⁵³Fe in the f7/2–p3/2 shell model with a Gaussian force, spin 5/2

⁵³Fe is modelled as six protons and seven neutrons outside an inert ⁴⁰Ca core, in the finite basis of the orbits 0f7/2 and 1p3/2 at ε = 0 and 2.1 MeV. They interact only through the force v exp(−r₁₂²/(0.6 b)²), for oscillator orbitals of length b, with v = −72, −48, 24 and 120 MeV in triplet-even, singlet-even, triplet-odd and singlet-odd states. Bound E, the lowest of the 5,192 levels with spin I = 5/2.

Bounds are rounded outwards (lower ones down, upper ones up). Gaps come from the printed numbers, and each set of other percentages is rounded to sum to 100%, counting any unlisted rest.

Diagonal elements of the interaction V, in MeV:
f7/2–f7/2, J = 0…7: −1.25, −0.13, −0.25, −0.30, −0.12, −0.52, −0.06, −1.36
f7/2–p3/2, J = 2…5: 0.03, −0.53, 0.03, −1.27 (T = 0) and −0.49, 0.07, −0.15, 0.13 (T = 1)
p3/2–p3/2, J = 0…3: −0.98, −0.49, −0.16, −1.24
Between J = 0 pairs in f7/2, p3/2, V ≈ [−1.25, −0.50; −0.50, −0.98].

Average over all determinants of protons (f7/2)⁶, neutrons (f7/2)⁷. Pair counts times means of the unrounded V, isospin 0 then 1, are 23.625·(−0.795) + 54.375·(−0.154) for f7/2–f7/2. With Σε = 0, this centroid, taken without regard to spin, is −27.16.

H is the sum over 78 pairs of V + (ε₁ + ε₂)/12, whose lowest eigenvalues, with their (J, T), are at least −1.531 (0, 1), −1.389 (5, 0), −1.360 (7, 0) and −1.163 (3, 0). So E ≥ 78·(−1.531) ≥ −119.42. By Sasaki's bound one pair state holds at most (13 − 1)/2 = 6 pairs, so filling the multiplets gives E ≥ 18·(−1.531) + 60·(−1.389) ≥ −110.90.

Minimizing ⟨H⟩ over two-body density matrices that obey necessary conditions gives a lower bound. Coupled to good angular momentum, the matrix has 30 entries, with ⟨I²⟩ = 35/4 (which fixes the spin only on average) and ⟨T²⟩ ≥ 3/4. D, Q and G require ⟨O†O⟩ ≥ 0 for O = aa, a†a† and a†a, and T1 and T2 require ⟨O†O + OO†⟩ ≥ 0 for a†a†a† and a†a†a, in blocks labelled by the rank and isospin of O. Where a row's optimum clearly violates a block not yet imposed, one is named.
conditions | blocks, largest size | E ≥ | gap | violated eigenvalue | time
D | 12, 3 | −97.85 | 4307% | G(1, 0): −7.9 | 10 ms
DQ | 24, 3 | −75.85 | 2966% | G(1, 0): −4.5 | 20 ms
DG | 28, 4 | −32.88 | 346% | Q(3, 0): −0.070 | 30 ms
DQG | 40, 4 | −32.50 | 323% | T2(3/2, 1/2): −0.12 | 30 ms
+T1 | 58, 12 | −31.71 | 274% | T2(9/2, 1/2): −0.085 | 70 ms
+T2 | 79, 34 | −30.67 | 211% | – | 0.3 s
From above, diagonalization (50,608 states, 22 s) gives −27.21. So −30.67 ≤ E ≤ −27.21 MeV, with the lower bound from the +T2 row, whose own certificate isn't printed. Gaps to that upper bound are shares of 1.64 MeV, the depth of V's lowest eigenvalue.

In the trial state, the DQG certificate's squares make up its gap of 5.29 MeV (G 78%, Q 18%, D 4%). Of its 16 G blocks, these matter most. Listed, from unrounded values, are the lowest eigenvalue at the DQ optimum, the MeV lost if the block is dropped, its squares' value in the trial state, and the main transitions in its leading square.
block | eigenvalue | loss | value | transitions
(1, 1) | −1.79 | 1.3 | 1.35 | 56% p3/2→p3/2, 44% f7/2→f7/2
(3, 1) | −1.17 | 0.71 | 0.76 | 38% f7/2→f7/2, 36% p3/2→p3/2, 25% p3/2→f7/2
(2, 0) | −2.47 | 0.47 | 0.26 | 78% p3/2→f7/2, 13% f7/2→p3/2, 6% f7/2→f7/2
(3, 0) | −4.50 | 0.42 | 0.43 | 76% p3/2→f7/2, 22% f7/2→f7/2
(5, 0) | −2.47 | 0.18 | 0.36 | 84% f7/2→f7/2, 15% p3/2→f7/2
(2, 1) | −0.51 | 0.086 | 0.19 | 67% p3/2→f7/2, 22% f7/2→f7/2, 10% p3/2→p3/2
(1, 0) | −4.50 | 0.031 | 0.03 | 96% p3/2→p3/2, 4% f7/2→f7/2
(5, 1) | −0.51 | 0.029 | 0.31 | 61% p3/2→f7/2, 35% f7/2→f7/2, 4% f7/2→p3/2

The orbits' occupations (uncertified), and the number of pairs in the fullest J = 0 isotriplet:
optimum | f7/2 | p3/2 | pairs
DQ | 9.00 | 4.00 | 33.94
DQG | 11.97 | 1.03 | 3.84
+T1 | 12.14 | 0.86 | 3.73
+T2 | 12.56 | 0.44 | 3.19
diagonalization | 12.81 | 0.19 | 1.89

With ⟨H⟩ ≤ −27.21 added, the last rung proves that the lowest state has, on average, 10.22 to 13.00 nucleons in f7/2 and 0.00 to 2.78 in p3/2.